Exactly solvable pieces for the spin-1/2 Heisenberg model on the square-octagon lattice with the short diagonals of its octagons, J = (1, 1, 1/2)

Spins 1/2 sit on the infinite square-octagon lattice with the short diagonals of its octagons. Its 2D cell has four sites (A1 to A4), and A4(1,0) is A4 shifted by (1,0) cells. Each cell's 14 bonds form three symmetry classes:
class 1, J₁ = 1: A1–A2, A1–A4(1,0), A2–A3, A3–A4(1,0) (making squares)
class 2, J₂ = 1: A1–A3(0,−1), A2–A4 (making dimers)
class 3, J₃ = 1/2: A1–A2(1,0), A1–A2(0,−1), A1–A4, A1–A4(1,−1), A2–A3(−1,0), A2–A3(0,−1), A3–A4, A3–A4(1,1) (short diagonals, making separate nets)
H = Σ J Sᵢ·Sⱼ counts each bond once, with ħ = 1. Bound the ground-state energy per site, e.

Decimal bounds are rounded outwards (lower ones down, upper ones up). Gaps and percentages come from the printed numbers.

Let cₖ be the mean of ⟨S·S⟩ over class k. The classes have 1, 1/2 and 2 bonds per site, so e = c₁ + (1/2)c₂ + c₃. An operator inequality on a small piece, averaged over its symmetry copies, constrains c₁, c₂ and c₃ in any state. Minimizing e under such constraints gives a lower bound. A piece's sites are numbered as listed, and a sum of spins shares its letter with its quantum number.

Single bonds allow −3/4 ≤ c₁, c₂, c₃ ≤ 1/4, so e ≥ −15/8, with the optimum c = (−3/4, −3/4, −3/4).

Stars.
(a) On the four-arm star {A1, A2, A4, A3(0,−1), A4(1,0)}, K = S₂+S₃+S₄+S₅ and T = S₁+K give S₁·K = (1/2)T(T+1) − (1/2)K(K+1) − 3/8, with minimum −3/2 at (K, T) = (2, 3/2) (next −1 at (1, 1/2), then 0 at (0, 1/2)). Its bonds 1–2, 1–5 (class 1), 1–4 (class 2) and 1–3 (class 3) give 2c₁ + c₂ + c₃ ≥ −3/2, which the last optimum's −3 violates.
(b) On the seven-arm star {A1, A2, A4, A2(1,0), A2(0,−1), A3(0,−1), A4(1,0), A4(1,−1)}, K = S₂+…+S₈ and T = S₁+K give S₁·K = (1/2)T(T+1) − (1/2)K(K+1) − 3/8, with minimum −9/4 at (K, T) = (7/2, 3) (next −7/4 at (5/2, 2), then −5/4 at (3/2, 1)). Its bonds 1–2, 1–7 (class 1), 1–6 (class 2) and 1–3, 1–4, 1–5, 1–8 (class 3) give 2c₁ + c₂ + 4c₃ ≥ −9/4, which the last optimum's −21/4 violates.
By (a) and (b), e = (1/3)(2c₁ + c₂ + c₃) + (1/6)(2c₁ + c₂ + 4c₃) ≥ −1/2 − 3/8 = −7/8, now at c = (−1/2, −1/4, −1/4).

Simplices.
(c) On the triangle {A1, A2, A4}, T = S₁+S₂+S₃ gives S₁·S₂ + S₁·S₃ + S₂·S₃ = (1/2)T(T+1) − 9/8, with minimum −3/4 at T = 1/2 (next 3/4 at 3/2). Its bonds 1–2 (class 1), 2–3 (class 2) and 1–3 (class 3) give c₁ + c₂ + c₃ ≥ −3/4, which the last optimum's −1 violates.
The new optimum also rests on pieces of an earlier kind.
(d) On the two-arm star {A1, A2, A4(1,0)}, K = S₂+S₃ and T = S₁+K give S₁·K = (1/2)T(T+1) − (1/2)K(K+1) − 3/8, with minimum −1 at (K, T) = (1, 1/2) (next 0 at (0, 1/2), then 1/2 at (1, 3/2)). Its two bonds of class 1 give 2c₁ ≥ −1, which the last optimum's −1 just meets.
(e) On the six-arm star {A1, A2, A4, A2(1,0), A2(0,−1), A4(1,0), A4(1,−1)}, K = S₂+…+S₇ and T = S₁+K give S₁·K = (1/2)T(T+1) − (1/2)K(K+1) − 3/8, with minimum −2 at (K, T) = (3, 5/2) (next −3/2 at (2, 3/2), then −1 at (1, 1/2)). Its bonds 1–2, 1–6 (class 1) and 1–3, 1–4, 1–5, 1–7 (class 3) give 2c₁ + 4c₃ ≥ −2, which the last optimum's −2 just meets.
By (d), (e) and (c), e = (1/8)(2c₁) + (1/8)(2c₁ + 4c₃) + (1/2)(c₁ + c₂ + c₃) ≥ −1/8 − 1/4 − 3/8 = −3/4, now at c = (−1/2, 0, −1/4).

Complete multipartite pieces gain nothing, as c = (−1/2, 0, −1/4) still satisfies all 6 inequalities kept for these pieces, which aren't listed here.

Pieces with weighted inner bonds.
(f) On the bow tie {A1, A2, A4, A2(1,0), A4(1,0)}, K = S₂+S₃, L = S₄+S₅, M = K+L and T = S₁+M give 2S₁·M + S₄·S₅ + S₂·S₃ = T(T+1) − M(M+1) + (1/2)L(L+1) + (1/2)K(K+1) − 9/4, with minimum −5/2 at (K, L, M, T) = (0, 1, 1, 1/2) and (1, 1, 2, 3/2) (next −3/2 at (0, 0, 0, 1/2) and (1, 1, 1, 1/2)), up to swapping like groups of sites. Its bonds 1–2, 1–5 (class 1), 2–3, 4–5 (class 2) and 1–3, 1–4 (class 3), counted with their weights, give 4c₁ + 2c₂ + 4c₃ ≥ −5/2, which the last optimum's −3 violates.
By (f), e = (1/4)(4c₁ + 2c₂ + 4c₃) ≥ −5/8, now at c = (−1/2, 1/4, −1/4).

Trial states give upper bounds.
Put A2 and A4 down and A1 and A3 up in every cell. Then 4 of 4, 0 of 2 and 8 of 8 bonds are antiparallel, so c = (−1/4, 1/4, −1/4) and e ≤ −3/8 = −0.375.
On each antiparallel bond of class 1, with i up and j down, now apply exp(−2iθ SˣᵢSʸⱼ), and write s = sin θ, u = cos θ. These gates commute, and a partner of spin S shortens a site's mean spin by u^(2S). Summing 2S over a site's partners gives m = 2. With g = uᵐ⁻¹, a gated bond's ⟨S·S⟩ is multiplied by gᵢgⱼ + s(gᵢ + gⱼ), and any other's by u^(2S) for each partner that its ends don't share:
  c₁ = −(1/4)u² − (1/2)su
  c₂ = (1/4)u⁴
  c₃ = −(1/4)u⁴
At s = 0.4, c ≈ (−0.3933, 0.1764, −0.1764) and e ≤ −0.4815.
Or isolate the square {A1, A3, A2, A4(1,0)}, repeated in every cell. Rotation-averaged ground states make all other bonds vanish. On {A1, A3, A2, A4(1,0)}, K = S₁+S₂, L = S₃+S₄ and T = K+L give K·L = (1/2)T(T+1) − (1/2)L(L+1) − (1/2)K(K+1), with minimum −2 at (K, L, T) = (1, 1, 0). So e ≤ (−2)/4 = −1/2 = −0.5.

Each row keeps the pieces above it, except in the last column. Gaps run from the exact fractions above to the −1/2 of the product of pieces, relative to its magnitude.
pieces added | inequalities kept for these pieces (the strongest for each left side) | e ≥ | gap | e ≥ from these and single bonds
single bonds | 6 | −1.8750 | 275% | −1.8750
stars | 16 | −0.8750 | 75% | −0.8750
simplices | 1 | −0.7500 | 50% | −0.8750
complete multipartite pieces | 6 | −0.7500 | 50% | −1.1250
pieces with weighted inner bonds | 81 | −0.6250 | 25% | −0.6250
The last column also rests on:
  2c₂ + 2c₃ ≥ −2, from equal weights on the square {A1, A2, A4, A3(0,−1)} (opposite corners first)
  4c₁ + 2c₃ ≥ −5/2, from equal weights on the complete bipartite graph of 2 + 3 sites {A1, A3, A2, A4, A4(1,0)}
  for simplices, e = (1/2)(−c₂) + (c₁ + c₂ + c₃) ≥ −1/8 − 3/4 = −7/8
  for complete multipartite pieces, e = (1/4)(2c₂ + 2c₃) + (1/4)(4c₁ + 2c₃) ≥ −1/2 − 5/8 = −9/8
Of the inequalities kept in all rows together, 96 aren't printed above, as no bound in the table needs them.

So −0.6250 ≤ e ≤ −0.5000. With e ≤ −1/2, single bonds and the lettered inequalities force c₁ ≥ −0.500; c₂ ≥ −0.500; c₃ ≥ −0.625.

Varying J₃ alone also uses:
  4c₃ ≥ −3/2, from equal weights on the four-arm star {A1, A4, A2(1,0), A2(0,−1), A4(1,−1)}
  6c₁ + 3c₂ + 2c₃ ≥ −13/4, from weights 3 (1–2, 1–3, 1–4) and 1 (2–3, 2–4) on the braced square {A1, A3(0,−1), A2, A4(1,0)}
  4c₁ + 3c₂ + 4c₃ ≥ −9/4, from weights 3 (1–2) and 1 (1–3, 1–4, 1–5, 1–6, 2–3, 2–4, 2–5, 2–6) on the 6-site piece {A1, A3(0,−1), A2, A2(0,−1), A4(1,0), A4(1,−1)}
  4c₁ + 2c₂ + 8c₃ ≥ −7/2, from weights 2 (1–2, 1–3, 1–4, 1–5, 1–6, 1–7) and 1 (4–5, 6–7) on the 7-site piece {A1, A2(0,−1), A4(1,−1), A2, A4, A2(1,0), A4(1,0)}
The bound is then a broken line:
J₃ | optimal c | e ≥
0 to 1/6 | (−1/4, −3/4, 1/4) | −5/8 + (1/2)J₃
1/6 to 1/3 | (−1/2, −1/12, 0) | −13/24
1/3 to 1 | (−1/2, 1/4, −1/4) | −3/8 − (1/2)J₃
1 to 2 | (−1/8, 0, −3/8) | −1/8 − (3/4)J₃